The order of the low levels of H₆⁴⁺ (line, R = 3 bohr)

Two electrons move in the continuum around fixed nuclei: H(1), H(2), H(3), H(4), H(5) and H(6) lie on a line in that order, with spacing R, where R = 3. In atomic units Ĥ = h₁ + h₂ + 1/r₁₂, with h = −∇²/2 − 1/r_H(1) − 1/r_H(2) − 1/r_H(3) − 1/r_H(4) − 1/r_H(5) − 1/r_H(6). Energies omit the nuclear repulsion, 5·1/3 + 4·1/6 + 3·1/9 + 2·1/12 + 1/15 = 2.9. The point group is D∞h, of whose rotations about the z axis only multiples of 45° are used to sort the states. Levels are numbered 1¹Σg⁺, 2¹Σg⁺, … in each sector. How much of their order can be proved?

Bounds are rounded outwards (lower ones down, upper ones up). Gaps come from the printed numbers.

The states of h below −1.04 are counted by the eigenvalues above 1 of its Birman–Schwinger kernel. Expanding that in 1710 Sturmians, with a bound on the rest, shows that eigenvalue number 9 is at most 0.971, so there are only 8: 3×σg + 3×σu + πu. Gaussian orbitals |i⟩ approximate those, and πg + 2×σg + 2×πu + σu more allow for correlation. Bounds on their residuals prove h ≥ Σ eᵢ|i⟩⟨i| − 1.04(1 − P), where P projects on all 17. These are the main ones used below, with their radius about the centre of charge, their mean inverse distance from each kind of centre (which shows where they sit) and their e:

orbital | √⟨r²⟩ | ⟨1/r_H(1)⟩ | ⟨1/r_H(2)⟩ | ⟨1/r_H(3)⟩ | e
1σg | 2.54 | 0.15 | 0.29 | 0.64 | −1.6842
1σu | 3.89 | 0.18 | 0.44 | 0.44 | −1.5911
2σg | 4.81 | 0.24 | 0.50 | 0.31 | −1.4899
2σu | 4.55 | 0.25 | 0.36 | 0.48 | −1.3993
3σg | 7.0 | 0.50 | 0.27 | 0.19 | −1.2178
3σu | 6.8 | 0.48 | 0.30 | 0.23 | −1.1910

Without repulsion a configuration has its bare energy, the sum of its e. A state with an electron outside P is only known to lie above −1.6842 − 1.04 = −2.7242, a ceiling on every bound from these orbitals. Bazley's projection restores part of the repulsion: by Cauchy–Schwarz, 1/r₁₂ is at least the operator that is (Q r₁₂ Q)⁻¹ on a set Q of configurations and 0 elsewhere, so that replacement lowers every level. Here Q holds all 289 products, and the true Ĥ in the same space gives upper bounds (37 s). Each gap is relative to the level's distance below the one-electron ion at −1.684.

level | leading configuration (uncertified) | its bare energy | lower | upper | gap
1¹Σg⁺ | (1σg)² 48% | −1.6842 − 1.6842 = −3.3684 | −3.090 | −3.087 | 0.21%
1³Σu⁺ | 1σg 1σu 87% | −1.6842 − 1.5911 = −3.2753 | −3.084 | −3.081 | 0.21%
1¹Σu⁺ | 1σg 1σu 48% | −1.6842 − 1.5911 = −3.2753 | −2.985 | −2.980 | 0.39%
1³Σg⁺ | 1σg 2σg 89% | −1.6842 − 1.4899 = −3.1741 | −2.977 | −2.974 | 0.23%
2¹Σg⁺ | (1σg)² 28% | −1.6842 − 1.6842 = −3.3684 | −2.931 | −2.922 | 0.73%
2³Σu⁺ | 1σu 2σg 69% | −1.5911 − 1.4899 = −3.0810 | −2.904 | −2.900 | 0.33%
3¹Σg⁺ | 1σg 2σg 40% | −1.6842 − 1.4899 = −3.1741 | −2.862 | −2.853 | 0.77%
3³Σu⁺ | 1σg 2σu 73% | −1.6842 − 1.3993 = −3.0835 | −2.844 | −2.839 | 0.43%
2¹Σu⁺ | 1σu 2σg 31% | −1.5911 − 1.4899 = −3.0810 | −2.811 | −2.796 | 1.3%
2³Σg⁺ | 1σu 2σu 79% | −1.5911 − 1.3993 = −2.9904 | −2.773 | −2.766 | 0.65%
4¹Σg⁺ | (2σu)² 28% | −1.3993 − 1.3993 = −2.7986 | −2.764 | −2.749 | 1.4%
3¹Σu⁺ | 1σg 3σu 73% | −1.6842 − 1.1910 = −2.8752 | −2.755 | −2.749 | 0.56%
3³Σg⁺ | 1σg 3σg 86% | −1.6842 − 1.2178 = −2.9020 | −2.748 | −2.744 | 0.38%

The same calculation puts every other level at −2.726 or above, so exactly 7·1 + 6·3 = 25 states lie lower, counting each level's spin and spatial degeneracy. The proved order is 1¹Σg⁺ < 1³Σu⁺ < 1¹Σu⁺ < 1³Σg⁺ < 2¹Σg⁺ < 2³Σu⁺ < 3¹Σg⁺ < 3³Σu⁺ < 2¹Σu⁺ < 2³Σg⁺ < {4¹Σg⁺, 3¹Σu⁺} < 3³Σg⁺, with overlapping enclosures in braces. Repulsion puts 3¹Σu⁺ below 3³Σg⁺, although 1σg 3σu starts 0.0268 above 1σg 3σg.

Separate Temple–Lehmann bounds with correlated Gaussians narrow 1¹Σg⁺ to [−3.088191, −3.087936], 1³Σu⁺ to [−3.082076, −3.081979], 1¹Σu⁺ to [−2.981910, −2.981618], 2³Σu⁺ to [−2.90167, −2.90136] and 3³Σu⁺ to [−2.84050, −2.83987].